# Squares built from the electrons' equations of motion: one C–H σ bond and one C–N π bond of the molecule N=C1CCC1

The molecule C₄H₇N (SMILES N=C1CCC1, with its heavy atoms numbered from the left). Bond lengths in Å: N–C2 1.25; C5–H12 1.09. We keep 4 electrons in 4 atom-centred combinations of RHF/6-31G orbitals, and freeze the other 34. They are 1 = p(N), 2 = p(C2), 3 = sp(C5→H12), 4 = s(H12). Only the Coulomb integrals (pp|qq) are kept, and the mean field of the others is included in h.

H = Σ h_pq E_pq + ½ Σ (pq|rs) (E_pq E_rs − δ_qr E_ps), where E_pq = a†_p↑ a_q↑ + a†_p↓ a_q↓. It is defined by these rounded integrals, in units of 10 millihartree, with h_pq = h_qp and (pq|rs) = (qp|rs) = (rs|pq). Any others are zero.
h11 = −122, h22 = −123, h33 = −144, h44 = −124, h12 = −18, h13 = 2, h23 = −9, h24 = 1, h34 = −41
(11|11) = 71, (11|22) = 36, (11|33) = 19, (11|44) = 17, (22|22) = 63, (22|33) = 30, (22|44) = 22, (33|33) = 80, (33|44) = 49, (44|44) = 82

Proved bounds are rounded outwards, and the gaps between them come from the printed numbers. Means, estimates and other approximate numbers below are rounded one at a time, so a list of them can miss its exact total in the last digit, and one that shows as zero may just be small. The bounds and gains that are used to compare choices come from unrounded coefficients, so a proof with rounded ones can differ from them. Choices that are combined are tuned again together, so their gains do not simply add.

The aim is to bound the lowest energy E of 4 electrons from below, with one pair of squares for each spin orbital. Write a1 = a_1↑, s1↓ = 2 a†_1↓ a_1↓ − 1, z1 = E_11 − 1, T12 = E_12 + E_21 and |A|² = A†A. In these terms,
H = −340 − 14.5 z1 − 3.5 z2 − 6 z3 + 5 z4 − 18 T12 + 2 T13 − 9 T23 + T24 − 41 T34 + 35.5 z1² + 31.5 z2² + 40 z3² + 41 z4² + 36 z1 z2 + 19 z1 z3 + 17 z1 z4 + 30 z2 z3 + 22 z2 z4 + 49 z3 z4

## A trial state

For an upper bound use a Gutzwiller state ψ. Start from the determinant with these molecular orbitals, given as unnormalized combinations of orbitals 1 to 4:
two electrons in each of (20, 12, 0, −1) and (−1, 2, 20, 20)
Expand it in occupations of the original orbitals, and multiply each term by g_p for every doubly occupied p, with g = (0.5, 0.9, 0.95, 0.7).
Summing exactly over its determinants gives, after rounding,
⟨z⟩ ≈ (0.13, −0.13, 0.12, −0.12), with the variances (0.31, 0.32, 0.40, 0.40)
⟨T12⟩ ≈ 1.83, ⟨T13⟩ ≈ −0.06, ⟨T23⟩ ≈ 0.22, ⟨T24⟩ ≈ 0.07, ⟨T34⟩ ≈ 1.93
and E ≤ −433.49.

## The squares

The commutator [a_p, H] is a sum of hops h_pq a_q, plus a_p times the potential of the other electrons. Take an operator of that form, with adjustable coefficients:
B_p = (φ_p + Δ_p s_p↓) a_p + Σ f_pq a_q, with φ_p = v_p + Σ Λ_pq z_q, and both sums over q ≠ p.
If B_p were exactly [a_p, H − μN], and removing an electron from p and adding one to it each cost a sharp energy w, measured from the chemical potential μ, then w a_p + B_p and w a_p† − B_p† would both annihilate the ground state. Scaling w and B_p together only changes the weight of their squares, so our w needn't be that energy. So let G_p be (|w a_p + B_p|² + |w a_p† − B_p†|²)/4w, plus the same with the spins exchanged. Its terms with six fermion operators cancel, and expanding gives
G_p = w/2 + ½ Σ f_pq (1 − Λ_pq/2w) T_pq + Δ_p (2 z_p² − 1) + (1 + Δ_p/w) φ_p z_p + (Σ f_pq² + Δ_p² + φ_p²)/2w ≥ 0.
We allow an f_pq only where h_pq isn't zero. Then f_pq + f_qp ≈ 2 h_pq would pay for a whole hop, though it is usually best to pay for only part. Each Δ_p takes 2 Δ_p z_p² out of the repulsion, and the constant is least when w² ≈ Σ f_pq² + Δ_p² + v_p². Whatever hopping is left over can still be bounded by filling levels, and whatever repulsion is left over can be dropped, so long as it stays positive.

## Using only each orbital's own repulsion

Begin with every Λ = 0. For charges that add up to zero, the repulsion is at least about 13.29 Σ z², so equal Δ could be at most about 6.6. Tuning all the coefficients numerically, and keeping the best of five attempts after rounding, gives
w1 = 38.1, B1 = (−8 + 13.8 s1↓) a1 − 35 a2 + 1.5 a3
w2 = 1, B2 = (0.2 + 0.3 s2↓) a2 − 0.9 a1 − 0.2 a3
w3 = 62.8, B3 = (−6.1 + 9.9 s3↓) a3 + 2.4 a1 − 15.7 a2 − 59.7 a4
w4 = 14.5, B4 = (2.2 + 4.2 s4↓) a4 − 0.3 a2 − 13.8 a3

Expanded and rounded, without the terms that round to zero, these give
G1 ≈ 24.7 − 10.9 z1 − 17.5 T12 + 0.8 T13 + 27.6 z1²
G2 ≈ 0.7 + 0.3 z2 − 0.5 T12 − 0.1 T23 + 0.6 z2²
G3 ≈ 53 − 7.1 z3 + 1.2 T13 − 7.9 T23 − 29.9 T34 + 19.8 z3²
G4 ≈ 10.4 + 2.8 z4 − 0.2 T24 − 6.9 T34 + 8.4 z4²

What the unrounded G leave is
H − Σ G ≈ −428.7 − 3.6 z1 − 3.8 z2 + 1.1 z3 + 2.2 z4 − 0.1 T12 + 0.1 T13 − 1.1 T23 + 1.2 T24 − 4.3 T34 + 7.9 z1² + 30.9 z2² + 20.2 z3² + 32.6 z4² + 36 z1 z2 + 19 z1 z3 + 17 z1 z4 + 30 z2 z3 + 22 z2 z4 + 49 z3 z4
Exact elimination shows that its quadratic part W(z), before rounding, is nonnegative for charges that add up to zero, so we can drop the square W(z − m), with the tuned centre m = (−0.03, 0.02, 0.09, −0.08), which has the same sum as z. With the unrounded coefficients, that leaves a constant of at least −425.2 and a matrix of terms in the E_pq whose eigenvalues, rounded down, are −3.23, −3.03, −2.94 and 5.59. Filling the lowest gives E ≥ −425.2 − 2·3.23 − 2·3.03 = −437.72.

The lower bound is at most 4.23 below the upper bound. Evaluating each nonnegative part in ψ shows where that slack lies.

| part | slack |
| --- | --- |
| G1 | 0.29 |
| G2 | 0.01 |
| G3 | 0.76 |
| G4 | 0.15 |
| the dropped square W(z − m) | 2.66 |
| the one-electron part, above its minimum | 0.36 |

## Adding the other orbitals' charges

The Δ are limited by the patterns of charges on which W nearly vanishes, and it is smallest on about (1.0, −0.8, 0.2, −0.4). These squares make each charge fluctuate, but say nothing about how different charges are correlated, so the bound acts as if they fluctuated together in the cheapest way. A term Λ_pq lets G_p limit the covariance of z_p and z_q, so it should help most where the covariance that the bound assumes is furthest from that in ψ. The table has every pair. The last column is the gain from allowing that pair's two Λ (computed, allowing several squares for each orbital, and not proved).

| pair | covariance that the bound assumes | in ψ | gain |
| --- | --- | --- | --- |
| 1–2 | −0.33 | −0.31 | 0.30 |
| 1–3 | 0.34 | 0.00 | 1.85 |
| 1–4 | −0.32 | 0.00 | 1.74 |
| 2–3 | −0.37 | −0.01 | 1.91 |
| 2–4 | 0.35 | 0.00 | 1.91 |
| 3–4 | −0.38 | −0.39 | 0.53 |

A pair can help with others though not alone, so we start from all those in the table, and leave out each in turn, smallest gain first, if 90% of their combined gain remains. With several squares still allowed, all the pairs in the table would together gain about 2.60, and 1–3 and 2–3 alone give 2.55 of that. With nothing rounded and no margin left for rounding, the whole table would raise the bound from about −437.44 to −434.84 (computed, not proved). Tuning again as before, with just one G for each orbital, gives
w1 = 22.7, B1 = (−5.1 + 9.3 s1↓ − 1.3 z3) a1 − 20.4 a2 + 1.3 a3
w2 = 17.3, B2 = (2.7 + 6 s2↓ + 0.7 z3) a2 − 15.6 a1 − 4.1 a3 − 0.4 a4
w3 = 75.3, B3 = (−8.5 + 15.5 s3↓ + 27.2 z1 + 30 z2) a3 + 3.3 a1 − 14.6 a2 − 71.3 a4
w4 = 1, B4 = (0.2 + 0.3 s4↓) a4 − 0.9 a3

Expanded and rounded, without the terms that round to zero, these give
G1 ≈ 13.7 − 7.2 z1 + 0.3 z3 − 10.2 T12 + 0.7 T13 + 18.6 z1² − 1.8 z1 z3
G2 ≈ 11.4 + 3.6 z2 + 0.1 z3 − 7.8 T12 − 2 T23 − 0.2 T24 + 12 z2² + 0.9 z2 z3
G3 ≈ 59.5 − 3.1 z1 − 3.4 z2 − 10.2 z3 + 1.4 T13 − 5.8 T23 − 35.7 T34 + 4.9 z1² + 6 z2² + 31 z3² + 10.8 z1 z2 + 32.8 z1 z3 + 36.2 z2 z3
G4 ≈ 0.7 + 0.3 z4 − 0.5 T34 + 0.6 z4²

What the unrounded G leave is
H − Σ G ≈ −425.3 − 4.2 z1 − 3.7 z2 + 3.8 z3 + 4.7 z4 − 1.1 T23 + 1.2 T24 − 4.9 T34 + 12 z1² + 13.5 z2² + 8.9 z3² + 40.4 z4² + 25.2 z1 z2 − 12 z1 z3 + 17 z1 z4 − 7.1 z2 z3 + 22 z2 z4 + 49 z3 z4
Exact elimination shows that its quadratic part W(z), before rounding, is nonnegative for charges that add up to zero, so we can drop the square W(z − m), with the tuned centre m = (0.05, 0, 0.09, −0.14), which has the same sum as z. With the unrounded coefficients, that leaves a constant of at least −409.38 and a matrix of terms in the E_pq whose eigenvalues, rounded down, are −6.58, −6.5, −6.49 and 3.53. Filling the lowest gives E ≥ −409.38 − 2·6.58 − 2·6.5 = −435.54.

The lower bound is at most 2.05 below the upper bound. Evaluating each nonnegative part in ψ shows where that slack lies.

| part | slack |
| --- | --- |
| G1 | 0.24 |
| G2 | 0.23 |
| G3 | 0.55 |
| G4 | 0.01 |
| the dropped square W(z − m) | 0.69 |
| the one-electron part, above its minimum | 0.34 |
| rounding of the total and of the rows above | −0.01 |

## Result

So −435.54 ≤ E ≤ −433.49 is proved for this Hamiltonian. The window is 2.05 wide (about 20 millihartree). Diagonalizing in floating point gives E ≈ −433.56, which isn't part of the proof.

# The same method for one C–H σ bond and one C–N π bond of the molecule N=C1CCC1 with its C5–H12 bond stretched to 1.30 Å

The molecule C₄H₇N (SMILES N=C1CCC1, with its heavy atoms numbered from the left), with its C5–H12 bond stretched from 1.09 to 1.30 Å. Bond lengths in Å: N–C2 1.25. We keep 4 electrons in 4 atom-centred combinations of RHF/6-31G orbitals, and freeze the other 34. They are 1 = p(N), 2 = p(C2), 3 = sp(C5→H12), 4 = s(H12). Only the Coulomb integrals (pp|qq) are kept, and the mean field of the others is included in h.

H = Σ h_pq E_pq + ½ Σ (pq|rs) (E_pq E_rs − δ_qr E_ps), where E_pq = a†_p↑ a_q↑ + a†_p↓ a_q↓. It is defined by these rounded integrals, in units of 10 millihartree, with h_pq = h_qp and (pq|rs) = (qp|rs) = (rs|pq). Any others are zero.
h11 = −122, h22 = −122, h33 = −138, h44 = −123, h12 = −18, h13 = 2, h23 = −9, h34 = −29
(11|11) = 71, (11|22) = 36, (11|33) = 19, (11|44) = 16, (22|22) = 63, (22|33) = 30, (22|44) = 21, (33|33) = 76, (33|44) = 44, (44|44) = 76

The aim is to bound the lowest energy E of 4 electrons from below, with one pair of squares for each spin orbital. Write a1 = a_1↑, s1↓ = 2 a†_1↓ a_1↓ − 1, z1 = E_11 − 1, T12 = E_12 + E_21 and |A|² = A†A. In these terms,
H = −339 − 15.5 z1 − 3.5 z2 − 7 z3 − 4 z4 − 18 T12 + 2 T13 − 9 T23 − 29 T34 + 35.5 z1² + 31.5 z2² + 38 z3² + 38 z4² + 36 z1 z2 + 19 z1 z3 + 16 z1 z4 + 30 z2 z3 + 21 z2 z4 + 44 z3 z4

## A trial state

For an upper bound use a Gutzwiller state ψ. Start from the determinant with these molecular orbitals, given as unnormalized combinations of orbitals 1 to 4:
two electrons in each of (20, 12, 0, −1) and (−1, 2, 18, 20)
Expand it in occupations of the original orbitals, and multiply each term by g_p for every doubly occupied p, with g = (0.5, 0.9, 0.9, 0.65).
Summing exactly over its determinants gives, after rounding,
⟨z⟩ ≈ (0.13, −0.12, 0.03, −0.04), with the variances (0.31, 0.32, 0.37, 0.37)
⟨T12⟩ ≈ 1.83, ⟨T13⟩ ≈ −0.07, ⟨T23⟩ ≈ 0.23, ⟨T34⟩ ≈ 1.92
and E ≤ −408.96.

## Using only each orbital's own repulsion

Begin with every Λ = 0. For charges that add up to zero, the repulsion is at least about 13.2 Σ z², so equal Δ could be at most about 6.6. Tuning all the coefficients numerically, and keeping the best of five attempts after rounding, gives
w1 = 35.7, B1 = (−8 + 13.5 s1↓) a1 − 32.6 a2 + 1.6 a3
w2 = 3.8, B2 = (0.7 + 0.8 s2↓) a2 − 3.4 a1 − 1.2 a3
w3 = 52.3, B3 = (−1.9 + 9.9 s3↓) a3 + 2.4 a1 − 16.8 a2 − 48.4 a4
w4 = 10.4, B4 = (0.7 + 3.9 s4↓) a4 − 9.6 a3

Expanded and rounded, without the terms that round to zero, these give
G1 ≈ 22.7 − 11 z1 − 16.3 T12 + 0.8 T13 + 27 z1²
G2 ≈ 3 + 0.8 z2 − 1.7 T12 − 0.6 T23 + 1.6 z2²
G3 ≈ 42.4 − 2.3 z3 + 1.2 T13 − 8.4 T23 − 24.2 T34 + 19.8 z3²
G4 ≈ 6.5 + z4 − 4.8 T34 + 7.8 z4²

What the unrounded G leave is
H − Σ G ≈ −413.5 − 4.5 z1 − 4.3 z2 − 4.7 z3 − 5 z4 + 8.5 z1² + 29.9 z2² + 18.2 z3² + 30.2 z4² + 36 z1 z2 + 19 z1 z3 + 16 z1 z4 + 30 z2 z3 + 21 z2 z4 + 44 z3 z4
Exact elimination shows that its quadratic part W(z), before rounding, is nonnegative for charges that add up to zero, so we can drop the square W(z − m), with the tuned centre m = (−0.06, 0.05, −0.03, 0.04), which has the same sum as z. With the unrounded coefficients, that leaves a constant of at least −398.85 and a matrix of terms in the E_pq whose eigenvalues, rounded down, are −3.78, −3.72, −3.63 and −3.58. Filling the lowest gives E ≥ −398.85 − 2·3.78 − 2·3.72 = −413.85.

The lower bound is at most 4.89 below the upper bound.

| part | slack |
| --- | --- |
| G1 | 0.31 |
| G2 | 0.14 |
| G3 | 1.33 |
| G4 | 0.14 |
| the dropped square W(z − m) | 2.65 |
| the one-electron part, above its minimum | 0.31 |
| rounding of the total and of the rows above | 0.01 |

## Adding the other orbitals' charges

The Δ are limited by the patterns of charges on which W nearly vanishes, and it is smallest on about (1.0, −0.7, −0.1, −0.2). The table has every pair. The last column is the gain from allowing that pair's two Λ (computed, allowing several squares for each orbital, and not proved).

| pair | covariance that the bound assumes | in ψ | gain |
| --- | --- | --- | --- |
| 1–2 | −0.34 | −0.31 | 0.52 |
| 1–3 | 0.34 | 0.00 | 1.86 |
| 1–4 | −0.30 | 0.00 | 1.68 |
| 2–3 | −0.39 | −0.01 | 1.91 |
| 2–4 | 0.34 | 0.00 | 1.91 |
| 3–4 | −0.35 | −0.36 | 0.79 |

A pair can help with others though not alone, so we start from all those in the table, and leave out each in turn, smallest gain first, if 90% of their combined gain remains. With several squares still allowed, all the pairs in the table would together gain about 2.86, and 1–3 and 2–3 alone give 2.74 of that. With nothing rounded and no margin left for rounding, the whole table would raise the bound from about −413.34 to −410.48 (computed, not proved). Tuning again as before, with just one G for each orbital, gives
w1 = 19.5, B1 = (−4.7 + 8.4 s1↓ − 1.4 z3) a1 − 17.3 a2 + 1.4 a3
w2 = 21.1, B2 = (3.8 + 6.7 s2↓ + z3) a2 − 18.7 a1 − 6.5 a3
w3 = 61.8, B3 = (−2.6 + 15.5 s3↓ + 25.8 z1 + 28.2 z2) a3 + 3.3 a1 − 15.1 a2 − 57.1 a4
w4 = 1, B4 = (0.1 + 0.3 s4↓) a4 − 0.9 a3

Expanded and rounded, without the terms that round to zero, these give
G1 ≈ 11.5 − 6.7 z1 + 0.3 z3 − 8.7 T12 + 0.7 T13 + 16.8 z1² + 0.1 z3² − 2 z1 z3
G2 ≈ 14.5 + 5 z2 + 0.2 z3 − 9.4 T12 − 3.2 T23 + 13.4 z2² + 1.3 z2 z3
G3 ≈ 45.7 − 1.1 z1 − 1.2 z2 − 3.3 z3 + 1.3 T13 − 5.8 T23 − 28.6 T34 + 5.4 z1² + 6.4 z2² + 31 z3² + 11.8 z1 z2 + 32.3 z1 z3 + 35.3 z2 z3
G4 ≈ 0.7 + 0.1 z4 − 0.5 T34 + 0.6 z4²

What the unrounded G leave is
H − Σ G ≈ −411.4 − 7.7 z1 − 7.3 z2 − 4.3 z3 − 4.1 z4 + 13.3 z1² + 11.7 z2² + 6.9 z3² + 37.4 z4² + 24.2 z1 z2 − 11.3 z1 z3 + 16 z1 z4 − 6.6 z2 z3 + 21 z2 z4 + 44 z3 z4
Exact elimination shows that its quadratic part W(z), before rounding, is nonnegative for charges that add up to zero, so we can drop the square W(z − m), with the tuned centre m = (0.06, 0, −0.06, 0), which has the same sum as z. With the unrounded coefficients, that leaves a constant of at least −389.01 and a matrix of terms in the E_pq whose eigenvalues, rounded down, are −5.81, −5.78, −5.48 and −5.42. Filling the lowest gives E ≥ −389.01 − 2·5.81 − 2·5.78 = −412.19.

The lower bound is at most 3.23 below the upper bound.

| part | slack |
| --- | --- |
| G1 | 0.26 |
| G2 | 0.57 |
| G3 | 0.87 |
| G4 | 0.01 |
| the dropped square W(z − m) | 0.79 |
| the one-electron part, above its minimum | 0.73 |

## Result

So −412.19 ≤ E ≤ −408.96 is proved for this Hamiltonian. The window is 3.23 wide (about 32 millihartree). Diagonalizing in floating point gives E ≈ −409.04, which isn't part of the proof.

# The same method for one C–H σ bond and one C–N π bond of the molecule N=C1CCC1 with its C5–H12 bond stretched to 2.25 Å

The molecule C₄H₇N (SMILES N=C1CCC1, with its heavy atoms numbered from the left), with its C5–H12 bond stretched from 1.09 to 2.25 Å. Bond lengths in Å: N–C2 1.25. We keep 4 electrons in 4 atom-centred combinations of RHF/6-31G orbitals, and freeze the other 34. They are 1 = p(N), 2 = p(C2), 3 = sp(C5→H12), 4 = s(H12). Only the Coulomb integrals (pp|qq) are kept, and the mean field of the others is included in h.

H = Σ h_pq E_pq + ½ Σ (pq|rs) (E_pq E_rs − δ_qr E_ps), where E_pq = a†_p↑ a_q↑ + a†_p↓ a_q↓. It is defined by these rounded integrals, in units of 10 millihartree, with h_pq = h_qp and (pq|rs) = (qp|rs) = (rs|pq). Any others are zero.
h11 = −119, h22 = −117, h33 = −114, h44 = −105, h12 = −18, h13 = 2, h23 = −9, h34 = −9
(11|11) = 72, (11|22) = 36, (11|33) = 19, (11|44) = 14, (22|22) = 64, (22|33) = 29, (22|44) = 17, (33|33) = 62, (33|44) = 28, (44|44) = 62

The aim is to bound the lowest energy E of 4 electrons from below, with one pair of squares for each spin orbital. Write a1 = a_1↑, s1↓ = 2 a†_1↓ a_1↓ − 1, z1 = E_11 − 1, T12 = E_12 + E_21 and |A|² = A†A. In these terms,
H = −312 − 14 z1 − 3 z2 − 7 z3 − 15 z4 − 18 T12 + 2 T13 − 9 T23 − 9 T34 + 36 z1² + 32 z2² + 31 z3² + 31 z4² + 36 z1 z2 + 19 z1 z3 + 14 z1 z4 + 29 z2 z3 + 17 z2 z4 + 28 z3 z4

## A trial state

For an upper bound use a Gutzwiller state ψ. Start from the determinant with these molecular orbitals, given as unnormalized combinations of orbitals 1 to 4:
two electrons in each of (50, 30, 4, −3) and (−1, 2, 11, 25)
Expand it in occupations of the original orbitals, and multiply each term by g_p for every doubly occupied p, with g = (0.45, 0.9, 0.85, 0.2).
Summing exactly over its determinants gives, after rounding,
⟨z⟩ ≈ (0.10, −0.09, −0.04, 0.03), with the variances (0.29, 0.31, 0.17, 0.15)
⟨T12⟩ ≈ 1.77, ⟨T13⟩ ≈ −0.05, ⟨T23⟩ ≈ 0.39, ⟨T34⟩ ≈ 1.39
and E ≤ −345.67.

## Using only each orbital's own repulsion

Begin with every Λ = 0. For charges that add up to zero, the repulsion is at least about 13.2 Σ z², so equal Δ could be at most about 6.6. Tuning all the coefficients numerically, and keeping the best of five attempts after rounding, gives
w1 = 10, B1 = (−1.8 + 5.4 s1↓) a1 − 8.3 a2 + 0.6 a3
w2 = 26.3, B2 = (3.9 + 8.2 s2↓) a2 − 21.9 a1 − 11.7 a3
w3 = 5.1, B3 = (0.7 + 2.5 s3↓) a3 + 0.3 a1 − 2.3 a2 − 3.8 a4
w4 = 19.3, B4 = (−2.8 + 13 s4↓) a4 − 14.2 a3

Expanded and rounded, without the terms that round to zero, these give
G1 ≈ 4.7 − 2.8 z1 − 4.2 T12 + 0.3 T13 + 10.8 z1²
G2 ≈ 18.2 + 5.1 z2 − 11 T12 − 5.9 T23 + 16.4 z2²
G3 ≈ 2.7 + z3 + 0.2 T13 − 1.2 T23 − 1.9 T34 + 5 z3²
G4 ≈ 6.5 − 4.7 z4 − 7.1 T34 + 26 z4²

What the unrounded G leave is
H − Σ G ≈ −344 − 11.2 z1 − 8.1 z2 − 8 z3 − 10.3 z4 − 2.9 T12 + 1.6 T13 − 2 T23 + 25.2 z1² + 15.6 z2² + 26 z3² + 5 z4² + 36 z1 z2 + 19 z1 z3 + 14 z1 z4 + 29 z2 z3 + 17 z2 z4 + 28 z3 z4
Exact elimination shows that its quadratic part W(z), before rounding, is nonnegative for charges that add up to zero, so we can drop the square W(z − m), with the tuned centre m = (0.15, −0.05, 0.09, −0.19), which has the same sum as z. With the unrounded coefficients, that leaves a constant of at least −317.13 and a matrix of terms in the E_pq whose eigenvalues, rounded down, are −8.66, −8.45, −8.4 and −1.55. Filling the lowest gives E ≥ −317.13 − 2·8.66 − 2·8.45 = −351.35.

The lower bound is at most 5.68 below the upper bound.

| part | slack |
| --- | --- |
| G1 | 0.29 |
| G2 | 1.22 |
| G3 | 0.39 |
| G4 | 0.35 |
| the dropped square W(z − m) | 2.40 |
| the one-electron part, above its minimum | 1.03 |

## Adding the other orbitals' charges

The Δ are limited by the patterns of charges on which W nearly vanishes, and it is smallest on about (−0.4, 1.0, 0.2, −0.9). The table has every pair. The last column is the gain from allowing that pair's two Λ (computed, allowing several squares for each orbital, and not proved).

| pair | covariance that the bound assumes | in ψ | gain |
| --- | --- | --- | --- |
| 1–2 | −0.28 | −0.28 | 0.80 |
| 1–3 | 0.23 | −0.01 | 1.57 |
| 1–4 | −0.18 | 0.00 | 1.21 |
| 2–3 | −0.28 | −0.02 | 1.41 |
| 2–4 | 0.22 | 0.00 | 1.42 |
| 3–4 | −0.20 | −0.14 | 0.59 |

A pair can help with others though not alone, so we start from all those in the table, and leave out each in turn, smallest gain first, if 90% of their combined gain remains. With several squares still allowed, all the pairs in the table would together gain about 2.31, and 2–3 and 2–4 alone give 2.20 of that. With nothing rounded and no margin left for rounding, the whole table would raise the bound from about −351.09 to −348.77 (computed, not proved). Tuning again as before, with just one G for each orbital, gives
w1 = 1, B1 = (−0.2 + 0.5 s1↓) a1 − 0.8 a2 + 0.1 a3
w2 = 36.4, B2 = (6.2 + 15.1 s2↓ + 26.1 z3 + 23.6 z4) a2 − 29.8 a1 − 10.9 a3
w3 = 16.4, B3 = (2.3 + 9.2 s3↓ + 1.6 z2) a3 + 0.9 a1 − 7.3 a2 − 11.3 a4
w4 = 9.7, B4 = (−1.6 + 7 s4↓ − 1.1 z2) a4 − 6.7 a3

Expanded and rounded, without the terms that round to zero, these give
G1 ≈ 0.5 − 0.3 z1 − 0.4 T12 + 0.1 T13 + z1²
G2 ≈ 20.6 + 8.8 z2 + 4.4 z3 + 4 z4 − 14.9 T12 − 3.5 T23 + 30.2 z2² + 9.4 z3² + 7.7 z4² + 36.9 z2 z3 + 33.4 z2 z4 + 16.9 z3 z4
G3 ≈ 7.3 + 0.2 z2 + 3.6 z3 + 0.5 T13 − 3.5 T23 − 5.7 T34 + 0.1 z2² + 18.4 z3² + 2.5 z2 z3
G4 ≈ 2.8 + 0.2 z2 − 2.8 z4 − 3.4 T34 + 0.1 z2² + 14 z4² − 1.9 z2 z4

What the unrounded G leave is
H − Σ G ≈ −343.2 − 13.7 z1 − 12.2 z2 − 15 z3 − 16.3 z4 − 2.7 T12 + 1.5 T13 − 2 T23 + 35 z1² + 1.7 z2² + 3.2 z3² + 9.3 z4² + 36 z1 z2 + 19 z1 z3 + 14 z1 z4 − 10.4 z2 z3 − 14.5 z2 z4 + 11.1 z3 z4
Exact elimination shows that its quadratic part W(z), before rounding, is nonnegative for charges that add up to zero, so we can drop the square W(z − m), with the tuned centre m = (0.03, −0.06, 0.07, −0.04), which has the same sum as z. With the unrounded coefficients, that leaves a constant of at least −289.96 and a matrix of terms in the E_pq whose eigenvalues, rounded down, are −15.04, −14.97, −14.95 and −8.27. Filling the lowest gives E ≥ −289.96 − 2·15.04 − 2·14.97 = −349.98.

The lower bound is at most 4.31 below the upper bound.

| part | slack |
| --- | --- |
| G1 | 0.03 |
| G2 | 0.88 |
| G3 | 1.07 |
| G4 | 0.20 |
| the dropped square W(z − m) | 1.13 |
| the one-electron part, above its minimum | 1.00 |

## Result

So −349.98 ≤ E ≤ −345.67 is proved for this Hamiltonian. The window is 4.31 wide (about 43 millihartree). Diagonalizing in floating point gives E ≈ −345.81, which isn't part of the proof.